The low levels of HeH₁₀¹¹⁺ as a capped pentagonal antiprism

Nuclei 1–5 (charge 1) are at height z = 0.48, 0.68 from the z axis, at azimuths 0°, 72°, …, 288°; nuclei 6–10 (charge 1) are at height z = −0.48, 0.68 from the z axis, at azimuths 36°, 108°, …, 324°; nucleus 11 (charge 2) is at (0,0,0.96). They are held fixed. An electron in ℝ³, at distances r₁, …, r₁₁ from them, has H = −½Δ − 1/r₁ − … − 1/r₁₀ − 2/r₁₁ in atomic units. Which levels lie below −5.78, and in what order?

Bounds are rounded outwards (lower ones down, upper ones up). Gaps come from the printed bounds.

The point group C₅v makes the sites within {1–5} and {6–10} equivalent. Its 4 symmetry sectors are named here by a function that belongs to each, about the centroid, (s) being the invariant one and φ the azimuth; (x,y) and (xy) are 2-fold. The second level of (s) is called 2(s). One s orbital on each of the 11 sites spans 3×(s), 2×(x,y) and 2×(xy), and the 33 p orbitals span 5×(s), 7×(x,y), 6×(xy) and 2×(sin 5φ).

The table gives the distances Rᵢⱼ and, from their unrounded values, the potential of the other charges Zⱼ and ⟨H⟩ (rounded up) in each nucleus's own 1s orbital.
site | to 1–5 | to 6–10 | to 11 | Σ Zⱼ/Rᵢⱼ | 1s energy
1 | 0.799 (×2), 1.29 (×2) | 1.05 (×2), 1.46 (×2), 1.66 | 0.832 | 10.3 | −8.10
6 | 1.05 (×2), 1.46 (×2), 1.66 | 0.799 (×2), 1.29 (×2) | 1.59 | 9.18 | −7.65
11 | 0.832 (×5) | 1.59 (×5) | – | 9.15 | −10.5

By Birman–Schwinger, the levels below −(3.4)²/2 are as many as the eigenvalues above 3.4 of Σ ZᵢPᵢₙ/n, where Zᵢ is site i's charge and Pᵢₙ projects on its shell n of Sturmians (hydrogen orbitals with exponent 3.4) in the inner product of −½Δ + 5.78. Past shell N, replacing 1/n by 0 can only lower that count, and by 1/(N+1) only raise it. The larger count is finite once 12/(N+1) < 3.4, from N = 3 on. Interval arithmetic gives these numbers of levels in each sector, and of states in all:
N | (s) | (x,y) | (xy) | others | states | time
2 | ≥1 | ≥0 | ≥0 | ≥0 | ≥1 | 10 ms
3 | 2–6 | 1–4 | 0–2 | 0 | 4–18 | 40 ms
4 | 2–4 | 1–2 | 0–1 | 0 | 4–10 | 40 ms
6 | 4 | 2 | 1 | 0 | 10 | 0.1 s
So exactly 10 states, not counting spin, lie below −5.78.

Moving the exponent from 3.4 until a count changes encloses each level E.
level | N=4 (0.2 s) | N=6 (0.3 s) | N=10 (3.1 s) | functions | last gap/(−E)
1(s) | [−12.13, −11.41] | [−12.022, −11.927] | [−11.998, −11.977] | 510 | 0.2%
2(s) | [−9.94, −8.61] | [−9.75, −9.58] | [−9.707, −9.678] | 510 | 0.3%
3(s) | [−7.57, −5.49] | [−7.15, −6.83] | [−7.070, −7.028] | 510 | 0.6%
4(s) | [−6.61, −5.01] | [−6.47, −6.33] | [−6.439, −6.426] | 510 | 0.2%
1(x,y) | [−9.10, −8.13] | [−8.998, −8.916] | [−8.982, −8.971] | 847 | 0.1%
2(x,y) | [−7.08, −5.01] | [−6.85, −6.66] | [−6.821, −6.804] | 847 | 0.2%
1(xy) | [−6.52, −4.78] | [−6.33, −6.17] | [−6.298, −6.285] | 843 | 0.2%
Of 14 pairs of levels in different sectors, these columns order 8, 12 and 14. N = 10 proves 1(s) < 2(s) < 1(x,y) < 3(s) < 2(x,y) < 4(s) < 1(xy).

The first excitation, to 2(s), costs between 2.27 and 2.32.

With all lengths times 2, N = 10 gives 1(s) in [−6.91, −6.80], 2(s) in [−5.962, −5.885], 1(x,y) in [−5.563, −5.542], 3(s) in [−5.181, −5.083], 2(x,y) in [−4.788, −4.757], 4(s) in [−4.395, −4.375] and 1(xy) in [−4.538, −4.508]. So on the way 4(s) crosses 1(xy).